Ten spin-polarized electrons in a three-dimensional parabolic dot

N = 10 spin-polarized electrons have H = Σ½(pᵢ² + rᵢ²) + ΣV(rᵢⱼ) on ℝ³, in oscillator units, with V = 2/r for each of 45 pair distances r. This is Hooke's atom with ω = 1/4 in atomic units. E is the ground-state energy.

Bounds are rounded outwards (lower ones down, upper ones up), and the constants in the tangent bound in the safe direction. Gaps come from the printed numbers.

Filling shells gives 1 × 1.5 + 3 × 2.5 + 6 × 3.5 = 30 for V = 0, of which 28.5 is internal. Keeping fractions x of the internal kinetic energy and y of the trap leaves 28.5√(xy).

Tangent: convexity in r² gives 1/r ≥ 3/(2 × 3.2) − r²/(2 × 3.2³). Over 45 pairs that uses 10 × 2/3.2³ ≤ 0.61036 of the trap, so E ≥ 1.5 + 28.5√0.38964 + 135/3.2, at least 61.47.

Pairs: give them 0.2 of the kinetic energy and 0.7 of the trap, as 0.4p²/10 + 0.7r²/20 + 2/r each. Its levels are certified to be at least 1.0557 in odd states. So E ≥ 1.5 + 28.5√(0.8 × 0.3) + 45 × 1.0557 ≥ 62.96. Giving them everything, as Hall and Post do, yields 61.77.

Onsager: centre a countercharge 10 on the centre of mass, ρ = 0, filling a ball of radius 3.15. Its potential is at least 15(1 − ρ²/29.7675)/3.15, and its self-energy is 60/3.15. Spreading each electron in a ball of radius 3.15/∛10 costs at most 0.9∛10/3.15. As field energy is positive, ΣV + 0.63988 × ½Σρᵢ² ≥ 2 × (28.571 − 6.156) up to rounding, so E ≥ 1.5 + 28.5√0.36012 + 44.830, at least 63.43.

From above, take the closed-shell determinant at internal frequency Ω. By relative quanta q, with 1/r in units of √(Ω/2π):
q | pairs | ⟨1/r⟩ | product
1 | 30 | 4/3 | 40.000
3 | 15 | 1 | 15.000
The sum is 55.000, so the energy is 1.5 + 14.25(Ω + 1/Ω) + 43.884√Ω, and Ω = 0.57 gives E ≤ 67.76.

Relative to the shift 67.76 − 30, the gaps are 17% for the tangent, 13% for pairs and 11% for Onsager, so 63.43 ≤ E ≤ 67.76.

For other N:
N | free | tangent point | tangent bound | radius | Onsager | Ω | upper
5 | 12.5 | 2.75 | 20.33 | 2.75 | 20.19 | 0.68 | 21.83
9 | 26.5 | 3.1 | 52.06 | 3.1 | 53.39 | 0.59 | 57.19
11 | 34.5 | 3.3 | 72.05 | 3.25 | 74.74 | 0.57 | 79.75
20 | 75 | 3.8 | 189.76 | 3.75 | 203.56 | 0.48 | 214.21